Electrons at fillings 1/9, 2/7 and 4/9 of the n = 1 Landau level, with softened Coulomb repulsion

Spin-polarized electrons on the infinite plane are confined to the n = 1 Landau level, with ν particles per flux quantum. Lengths are in magnetic lengths ℓ, and energies in e²/ℓ. The Coulomb law is softened over a length 1.5. The pair potential is v(r) = 1/√(r² + 2.25), with transform v̂(k) = 2π exp(−1.5k)/k. The level's form factor is F = 1 − (1/2)x, with x = k². We bound ε, the least interaction energy per particle less the uniform mean field, in this projected model.

Bounds are rounded outwards: lower ones and their terms down, and upper ones (the trial states' energies) up. Gaps and percentages come from the printed numbers.

The guiding centres Rⱼ have a structure factor s = ⟨|Σⱼ exp(ik·Rⱼ)|²⟩/N ≥ 0, averaged over angles and without the mean density's peak. Write x = k² and [f] = ∫s f exp(−x/2) dx. A particle has on average aₘ = 2ν − 2(−1)ᵐ + [Lₘ] ≥ 0 partners of relative angular momentum m, with Laguerre's Lₘ(x). The statistics make aₘ = 0 for even m. With U = (1 − (1/2)x)² v̂/(4π), ε = ε₀ + [U]/2, where ε₀ = −½∫U exp(−x/2) dx = −0.20062, rounded down. Since s ≥ 0, any W ≤ U has [W] ≤ [U]. A certificate is a W whose moment the constraints bound from below. Interval arithmetic proves each inequality for all x > 0.

Those are the pair constraints. For three-fermion operators O, ⟨O†O + OO†⟩ ≥ 0 gives matrix conditions on the same unknowns. T2 is for a pair with odd m and a hole with angular momentum j about it, up to some m + j. Its diagonal is aₘ/4 + [ψ] ≥ 1, where ψ = 2(i!/(i + l)!) xˡ Lᵢ⁽ˡ⁾(x)² exp(−x/2), i = min(m, j) and l = |m − j|. T1 is for three particles, up to some total angular momentum, and starts with 3a₁ + a₃ ≥ 16 − 16/(3ν).

ν = 1/9.
W = 0.0811L₀ + 0.0569L₁ + 0.0408L₂ + 0.0269L₃ + 0.0157L₄ + 0.0087L₅ + 0.0039L₆ + 0.0016L₇ = 0.2356 − 0.3601x + 0.3948x²/2 − 0.3107x³/6 + 0.1737x⁴/24 − 0.0657x⁵/120 + 0.0151x⁶/720 − 0.0016x⁷/5040 ≤ U

x | 0.5 | 1 | 2 | 3.9 | 7 | 9.5 | 15
U | 0.1377 | 0.0279 | 0 | 0.0118 | 0.0223 | 0.0224 | 0.0164
W | 0.0989 | 0.0278 | −0.0097 | 0.0117 | 0.0071 | 0.0172 | −0.2334

So [W] = 0.0948 − 0.4712ν + 0.0569a₁ + 0.0269a₃ + 0.0087a₅ + 0.0016a₇, and ε ≥ −0.20062 + 0.02122 = −0.17940.

ν = 2/7.
W = 0.00286L₀ + 0.00014L₁ + 0.00259L₂ + 0.00155L₃ + 0.00049L₄ + 0.00008L₅ = 0.00771 − 0.01233x + 0.01098x²/2 − 0.00431x³/6 + 0.00089x⁴/24 − 0.00008x⁵/120 ≤ U

x | 0.5 | 1 | 2.2 | 4 | 7.8 | 10 | 15 | 20.1
U | 0.1377 | 0.0279 | 0.0004 | 0.0124 | 0.0228 | 0.0220 | 0.0164 | 0.0110
W | 0.0028 | 0.0002 | 0.0003 | 0.0091 | 0.0227 | 0.0192 | 0.0047 | 0.0103

So [W] = 0.00834 − 0.01542ν + 0.00014a₁ + 0.00155a₃ + 0.00008a₅, and ε ≥ −0.20062 + 0.00196 = −0.19866.

ν = 4/9. Use T2 for m = 1 and j = 2, with ψ = x(2 − x)² exp(−x/2). The optimum with pair constraints alone violates it, with a₁/4 + [ψ] = 0.715.
W = 0.00163L₀ + 0.00126L₁ + 0.00041L₂ + 0.00005L₃ + 0.00444ψ = 0.00335 − 0.00223x + 0.00056x²/2 − 0.00005x³/6 + 0.00444ψ ≤ U

x | 0.5 | 1 | 1.9 | 4 | 7.5 | 10 | 15 | 21.2
U | 0.1377 | 0.0279 | 0.0001 | 0.0124 | 0.0227 | 0.0220 | 0.0164 | 0.0100
W | 0.0062 | 0.0041 | 0.0001 | 0.0080 | 0.0225 | 0.0199 | 0.0110 | 0.0034

So [W] ≥ 0.00312 + 0.00444(a₁/4 + [ψ] − 1) + 0.00005(3a₁ + a₃ − 4), and ε ≥ −0.20062 + 0.00156 = −0.19906.

Upper bounds come from Hartree–Fock states. Uniform occupation gives νε₀, and each density wave adds its direct energy less its exchange.

State | ν = 1/9 | ν = 2/7 | ν = 4/9
uniform occupation | −0.0222 | −0.0573 | −0.0891
stripes | −0.1420 (period 7.1) | −0.1717 (period 5.5) | −0.1812 (period 5.3)
triangular Wigner crystal | −0.1688 | −0.1845 | −0.1846
triangular crystal of 2-particle bubbles | −0.1152 | −0.1781 | −0.1862
triangular crystal of 3-particle bubbles | – | −0.1588 | −0.1826

Optimized lower bounds follow, first from the pair constraints up to a given m, and last with one group of them left out.

Constraints | ν = 1/9 | ν = 2/7 | ν = 4/9 | Time
s ≥ 0 alone | −0.2007 | −0.2007 | −0.2007 | –
m ≤ 1 | −0.2007 | −0.2007 | −0.2007 | 0.05 s
m ≤ 3 | −0.1938 | −0.1990 | −0.1997 | 0.05 s
m ≤ 5 | −0.1847 | −0.1987 | −0.1997 | 0.1 s
m ≤ 7 | −0.1792 | −0.1985 | −0.1996 | 0.1 s
m ≤ 11 | −0.1750 | −0.1984 | −0.1996 | 0.08 s
m ≤ 15 | −0.1744 | −0.1984 | −0.1996 | 0.1 s
m ≤ 19 | −0.1744 | −0.1983 | −0.1996 | 0.1 s
pairs and T1 to 15 | −0.1744 | −0.1983 | −0.1988 | 0.2 s
pairs and T2 to 4 | −0.1744 | −0.1983 | −0.1991 | 0.2 s
pairs and T2 to 10 | −0.1744 | −0.1972 | −0.1981 | 0.3 s
pairs and T1 to 15 and T2 to 16 | −0.1744 | −0.1957 | −0.1969 | 1.4 s
m ≤ 19 without the statistics' zeros | −0.1744 | −0.1986 | −0.1996 | –
m ≤ 19 without aₘ ≥ 0 | −0.1993 | −0.1996 | −0.1998 | –

With gaps relative to the best trial state's gain over uniform occupation:
At ν = 1/9, −0.1744 ≤ ε ≤ −0.1688 (3.8%); T1 and T2 add nothing visible to the pair constraints.
At ν = 2/7, −0.1957 ≤ ε ≤ −0.1845 (8.8%); T1 and T2 close 19% of the gap that pairs leave.
At ν = 4/9, −0.1969 ≤ ε ≤ −0.1862 (11%); T1 and T2 close 20% of the gap that pairs leave.

The first amplitudes at the relaxations' optima are uncertified, and 0 means under 0.0005.

m | 1 | 3 | 5 | 7
pseudopotential Vₘ | 0.320 | 0.256 | 0.212 | 0.183
ν = 1/9: aₘ with pair constraints | 0 | 0 | 0 | 0
with T1 and T2 | 0 | 0 | 0 | 0
in the best trial state | 0 | 0.0007 | 0.01 | 0.06
ν = 2/7: aₘ with pair constraints | 0 | 0 | 2.73 | 3.58
with T1 and T2 | 0.06 | 0.68 | 1.87 | 0.65
in the best trial state | 0.13 | 0.89 | 1.81 | 1.74
ν = 4/9: aₘ with pair constraints | 1.05 | 0 | 4.72 | 2.64
with T1 and T2 | 0.93 | 1.36 | 2.53 | 1.40
in the best trial state | 1.26 | 1.22 | 1.97 | 2.29